Weighted Anderson clusters for a spin-(½, ½, ½, 1, ½) Heisenberg strip with five sites, one triangle and one pendant spin per cell

Each cell n ∈ ℤ has spins aₙ, bₙ, cₙ, dₙ and fₙ of lengths ½, ½, ½, 1 and ½ (ħ = 1), and

H = Σₙ [aₙ·bₙ + aₙ·cₙ + bₙ·cₙ + cₙ·dₙ + cₙ·aₙ₊₁ + dₙ·fₙ].

Bound the ground-state energy per cell, e, by sharing each coupling among its copies in a finite cluster, equally and then optimally.

Gaps come from the printed, rounded bounds.

If the translates of K add up to H, then e is at least K's lowest level. All bounds are verified and rounded outwards. On the consecutive sites a₁, b₁, c₁, d₁, f₁, a₂ (written a₁…a₂), equal shares give

K = a₁·b₁ + a₁·c₁ + b₁·c₁ + c₁·d₁ + c₁·a₂ + d₁·f₁.

The sectors of K begin at −2.952 for total spin ½ (9 multiplets), −2.417 for 3/2 (10), −1.066 for 5/2 (5) and 2 for 7/2 (1). The lowest is a root of 8λ³ + 44λ² + 70λ + 29. So e ≥ −2.952.

On a₁…b₂, equal shares give

K = (1/2) (a₁·b₁ + a₂·b₂) + a₁·c₁ + b₁·c₁ + c₁·d₁ + c₁·a₂ + d₁·f₁.

The sectors of K begin at −2.886 for total spin 0 (9 multiplets), −2.810 for 1 (19), −2.432 for 2 (15), −1.075 for 3 (6) and 2 for 4 (1). The lowest is a root of 8λ³ + 36λ² + 39λ + 5. So e ≥ −2.886.

The lowest multiplet has ⟨a₁·b₁⟩ = −0.75 and ⟨a₂·b₂⟩ = −0.66. To first order, moving part of a positive coupling to a copy with a higher mean raises the level. Optimizing and rounding gives

K = 0.425 a₁·b₁ + 0.575 a₂·b₂ + a₁·c₁ + b₁·c₁ + c₁·d₁ + c₁·a₂ + d₁·f₁.

The sectors of K begin at −2.8791 for total spin 0, −2.877 for 1, −2.435 for 2, −1.077 for 3 and 2 for 4. So e ≥ −2.880. This cluster's −2.879 in the table below uses the shares before rounding.

Matrix-product states of bond dimension χ give e ≤ −2.753 (χ = 2), −2.808 (χ = 4), −2.86118 (χ = 8) and −2.86122 (χ = 16 to 48). For 13 of the 27 clusters tried, picked by their results, the table has the lower bound with equal shares, that level's total spin, and the bound with optimized shares. A gap is the distance to −2.86122 as a fraction of |e| ≈ 2.86122.

cluster | spins | states | equal shares | total spin | gap | optimized | gap | time
a₁…a₂ | 6 | 96 | −2.952 | ½ | 3.2% | −2.952 | 3.2% | 0.02 s
a₁…b₂ | 7 | 192 | −2.886 | 0 | 0.87% | −2.879 | 0.62% | 0.02 s
a₁…c₂ | 8 | 384 | −2.952 | ½ | 3.2% | −2.8630 | 0.062% | 0.06 s
f₁…b₃ | 8 | 384 | −2.886 | ½ | 0.87% | −2.879 | 0.62% | 0.03 s
b₁…d₂ | 8 | 576 | −3.043 | 1 | 6.4% | −2.878 | 0.59% | 0.05 s
c₁…f₂ | 8 | 576 | −2.944 | 0 | 2.9% | −2.904 | 1.5% | 0.04 s
d₁…a₃ | 8 | 576 | −2.963 | degenerate | 3.6% | −2.952 | 3.2% | 0.04 s
a₁…d₂ | 9 | 1152 | −2.992 | ½ | 4.6% | −2.8630 | 0.062% | 0.1 s
a₁…f₂ | 10 | 2304 | −2.993 | 0 | 4.6% | −2.8630 | 0.062% | 0.2 s
c₁…c₃ | 11 | 4608 | −2.907 | ½ | 1.6% | −2.8626 | 0.048% | 0.6 s
a₁…b₃ | 12 | 9216 | −2.881 | 0 | 0.69% | −2.8627 | 0.052% | 1 s
b₁…c₃ | 12 | 9216 | −2.943 | 0 | 2.9% | −2.8625 | 0.045% | 1 s
a₁…c₃ | 13 | 18432 | −2.916 | ½ | 1.9% | −2.86175 | 0.019% | 2 s

So −2.86175 ≤ e ≤ −2.86122. The lower bound comes from the row a₁…c₃, by a separate certificate that is not printed. Optimized, a₁…b₂ already beats the −2.881 of twelve spins with equal shares. The cluster d₁…a₃, which cuts c₁·d₁, c₁·a₂ on the left and a₃·b₃, a₃·c₃ on the right, leaves an optimized gap of 0.09078, which is 51 times the 0.00178 of a₁…c₂, which cuts c₀·a₁ on the left and c₂·d₂, c₂·a₃ on the right.

On a₁…c₃, the rounded shares below, listed from left to right, prove e ≥ −2.8638. This cluster's −2.86175 in the table above uses the shares before rounding. At the optimum, some state of the lowest level gives all copies of a term one mean. The means are uncertified.

term | copies' means at equal shares | new shares | common mean at the optimum | trial state
aₙ·bₙ | −0.75, −0.66, 0.00 | 0.03, 0.56, 0.41 | −0.681 | −0.682
aₙ·cₙ | 0.00, 0.004, 0.00 | 0.16, 0.54, 0.3 | 0.004 | 0.004
bₙ·cₙ | 0.00, −0.03, −0.75 | 0.18, 0.54, 0.28 | −0.031 | −0.029
cₙ·dₙ | −0.90, −0.80 | 0.42, 0.58 | −0.917 | −0.918
cₙ·aₙ₊₁ | −0.28, −0.41 | 0.48, 0.52 | −0.241 | −0.239
dₙ·fₙ | −1.00, −0.99 | 0.37, 0.63 | −0.996 | −0.997

With coupling J on dₙ·fₙ, the cluster a₁…b₂ has these rounded best shares. The upper bounds use χ ≤ 16.

J | equal-share bound | shares of aₙ·bₙ | e ≥ | e ≤
0.25 | −2.143 | 0.45, 0.55 | −2.137 | −2.115
0.5 | −2.389 | 0.44, 0.56 | −2.384 | −2.363
1.5 | −3.384 | 0.42, 0.58 | −3.378 | −3.359
2 | −3.883 | 0.42, 0.58 | −3.877 | −3.859